A sum of squares for free fermions on a hexagon

The c are fermion operators, and n = c†c. There are N particles. Enclose the lowest eigenvalue E₀ of
  (a) H = −(c†₁c₂ + 2c†₁c₆ + c†₂c₃ + 2c†₃c₄ + c†₄c₅ + c†₅c₆ + h.c.); N = 3
  (b) H = −(c†₁c₂ + c†₁c₆ + c†₂c₃ + c†₃c₄ + c†₄c₅ + c†₅c₆ + h.c.); N = 3
  (c) H = −(c†₁c₂ + c†₁c₆ + c†₂c₃ + c†₃c₄ + c†₄c₅ + c†₅c₆ + h.c.); N = 4

Bounds are rounded outwards (lower ones down, upper ones up). Unless stated otherwise, percentages come from the rounded numbers as printed.

(a) The aim is to write the energy as a constant plus squares A†A, whose means cannot be negative. H is unchanged by complex conjugation and the site permutations (1 3)(4 6) and (1 4)(2 5)(3 6). Average the ground state over the group that these generate, and write ≃ between operators that then have equal means. Then H ≃ −8c†₁c₂ − 8c†₁c₆. Take
  A₁ = 2c₃ − 3c₄ + 2c₅
    A₁†A₁ = 4n₃ + 9n₄ + 4n₅ − (6c†₃c₄ − 4c†₃c₅ + 6c†₄c₅ + h.c.) ≃ 13n₁ + 4n₂ − 12c†₁c₂ + 8c†₁c₅ − 12c†₁c₆
  A₂ = 2c†₃ + 3c†₄ + 2c†₅
    A₂†A₂ = 17 − 4n₃ − 9n₄ − 4n₅ − (6c†₃c₄ + 4c†₃c₅ + 6c†₄c₅ + h.c.) ≃ 17 − 13n₁ − 4n₂ − 12c†₁c₂ − 8c†₁c₅ − 12c†₁c₆
Let W = A₁†A₁ + A₂†A₂, and compare it with the energy term by term:
operator | coefficient in W | in 3H
c†₁c₂ | −12 − 12 = −24 | −24
c†₁c₆ | −12 − 12 = −24 | −24
n₁ | 13 − 13 = 0 | 0
c†₁c₅ | 8 − 8 = 0 | 0
n₂ | 4 − 4 = 0 | 0
1 | 17 | 0
So 3H ≃ W − 17. As ⟨W⟩ ≥ 0, E₀ ≥ −17/3 ≥ −5.6667.

For an upper bound, fill the orthogonal orbitals (−1, −3, −1, 1, 3, 1), (1, 0, −1, −1, 0, 1) and (3, 2, 3, 3, 2, 3). Then γᵢⱼ = ⟨c†ᵢcⱼ⟩ is the sum of vᵢvⱼ/|v|² over the orbitals v, so γ₁₁ = γ₂₂ = γ₃₃ = γ₄₄ = γ₅₅ = γ₆₆ = 1/2, γ₁₂ = γ₂₃ = γ₄₅ = γ₅₆ = 3/11, γ₁₆ = γ₃₄ = 9/22. This gives −8·(3/11) − 8·(9/22) = −60/11 from the hopping. So ⟨H⟩ = −60/11 ≤ −5.4545.

Hence −5.6667 ≤ E₀ ≤ −5.4545, a gap of 3.9% of the energy that the trial state gains by hopping (5.455). Numerically (uncertified) E₀ ≈ −5.4641, so the lower bound has 95% of the slack. Of the unrounded lower bound's slack in the ground state, in shares rounded to add up, the squares in turn hold 50%, 50%.

(b) H is unchanged by complex conjugation and the site permutations (1 2 3 4 5 6) and (1 3)(4 6). Average the ground state over the group that these generate, and write ≃ between operators that then have equal means. Then H ≃ −12c†₁c₂. Take
  A₁ = c₁ − 4c₂ + 5c₃ − 3c₄ + c₆
    A₁†A₁ = n₁ + 16n₂ + 25n₃ + 9n₄ + n₆ − (4c†₁c₂ − 5c†₁c₃ + 3c†₁c₄ − c†₁c₆ + 20c†₂c₃ − 12c†₂c₄ + 4c†₂c₆ + 15c†₃c₄ − 5c†₃c₆ + 3c†₄c₆ + h.c.) ≃ 52n₁ − 76c†₁c₂ + 20c†₁c₃ + 4c†₁c₄
  A₂ = 3c†₃ + 6c†₄ + 6c†₅ + 2c†₆
    A₂†A₂ = 85 − 9n₃ − 36n₄ − 36n₅ − 4n₆ − (18c†₃c₄ + 18c†₃c₅ + 6c†₃c₆ + 36c†₄c₅ + 12c†₄c₆ + 12c†₅c₆ + h.c.) ≃ 85 − 85n₁ − 132c†₁c₂ − 60c†₁c₃ − 12c†₁c₄
  (Σn − 3) ≃ −3 + 6n₁, whose mean is 0
Let W = 3A₁†A₁ + A₂†A₂ − 12(Σn − 3):
operator | in W | in 30H
c†₁c₂ | 3·(−76) − 132 = −360 | −360
n₁ | 3·52 − 85 − 12·6 = −1 | 0
c†₁c₃ | 3·20 − 60 = 0 | 0
c†₁c₄ | 3·4 − 12 = 0 | 0
1 | 85 − 12·(−3) = 121 | 0
So 30H ≃ W − 121 + n₁. As ⟨W⟩ ≥ 0 and products of n's have means in [0, 1] and the other terms in [−½, ½], E₀ ≥ −121/30 ≥ −4.0334.

For an upper bound, fill the orthogonal orbitals (−2, −1, 1, 2, 1, −1), (0, 1, 1, 0, −1, −1) and (1, 1, 1, 1, 1, 1). Then γ₁₁ = γ₂₂ = γ₃₃ = γ₄₄ = γ₅₅ = γ₆₆ = 1/2, γ₁₂ = γ₁₆ = γ₂₃ = γ₃₄ = γ₄₅ = γ₅₆ = 1/3. This gives −12·(1/3) = −4 from the hopping. So ⟨H⟩ = −4.

Hence −4.0334 ≤ E₀ ≤ −4, a gap of 0.84% of the energy that the trial state gains by hopping (4). Numerically E₀ ≈ −4.0000, so the lower bound has all of the slack. The squares hold 0%, 50%, and the leftover terms 50%.

(c) Average as before. Then H ≃ −12c†₁c₂. Take
  A₁ = 2c₁ − 2c₂ + 2c₃ − c₄ + 2c₅ − 2c₆
    A₁†A₁ = 4n₁ + 4n₂ + 4n₃ + n₄ + 4n₅ + 4n₆ − (4c†₁c₂ − 4c†₁c₃ + 2c†₁c₄ − 4c†₁c₅ + 4c†₁c₆ + 4c†₂c₃ − 2c†₂c₄ + 4c†₂c₅ − 4c†₂c₆ + 2c†₃c₄ − 4c†₃c₅ + 4c†₃c₆ + 2c†₄c₅ − 2c†₄c₆ + 4c†₅c₆ + h.c.) ≃ 21n₁ − 40c†₁c₂ + 40c†₁c₃ − 20c†₁c₄
  A₂ = 6c†₁ + c†₂ − 2c†₃ + 6c†₅ + 8c†₆
    A₂†A₂ = 141 − 36n₁ − n₂ − 4n₃ − 36n₅ − 64n₆ − (6c†₁c₂ − 12c†₁c₃ + 36c†₁c₅ + 48c†₁c₆ − 2c†₂c₃ + 6c†₂c₅ + 8c†₂c₆ − 12c†₃c₅ − 16c†₃c₆ + 48c†₅c₆ + h.c.) ≃ 141 − 141n₁ − 200c†₁c₂ − 40c†₁c₃ + 20c†₁c₄
  (Σn − 4) ≃ −4 + 6n₁, whose mean is 0
Let W = A₁†A₁ + A₂†A₂ + 20(Σn − 4):
operator | in W | in 20H
c†₁c₂ | −40 − 200 = −240 | −240
n₁ | 21 − 141 + 20·6 = 0 | 0
c†₁c₃ | 40 − 40 = 0 | 0
c†₁c₄ | −20 + 20 = 0 | 0
1 | 141 + 20·(−4) = 61 | 0
So 20H ≃ W − 61. Thus E₀ ≥ −3.05.

For an upper bound, take the state (unnormalized; a ket lists its sites' occupations, and its own creation operators stand in the order of those sites):
  4|111010⟩ + 3|111001⟩ + 6|110110⟩ + 5|110101⟩ + 2|110011⟩ + 5|101110⟩ + 4|101101⟩ + 2|011110⟩ − 2|011011⟩ − 4|010111⟩ − 3|001111⟩ on sites 1, 2, 3, 4, 5 and 6, with ⟨c†₁c₂⟩ = ⟨c†₄c₅⟩ = 5/82, ⟨c†₁c₆⟩ = ⟨c†₃c₄⟩ = 47/164, ⟨c†₂c₃⟩ = ⟨c†₅c₆⟩ = 31/82
This gives −4·(5/82) − 4·(47/164) − 4·(31/82) = −119/41 from the hopping. So ⟨H⟩ = −119/41 ≤ −2.9024.

Hence −3.05 ≤ E₀ ≤ −2.9024, a gap of 5.1% of the energy that the trial state gains by hopping (2.902). Numerically E₀ ≈ −3.0000, so the upper bound has 66% of the slack. The squares hold 67%, 33%.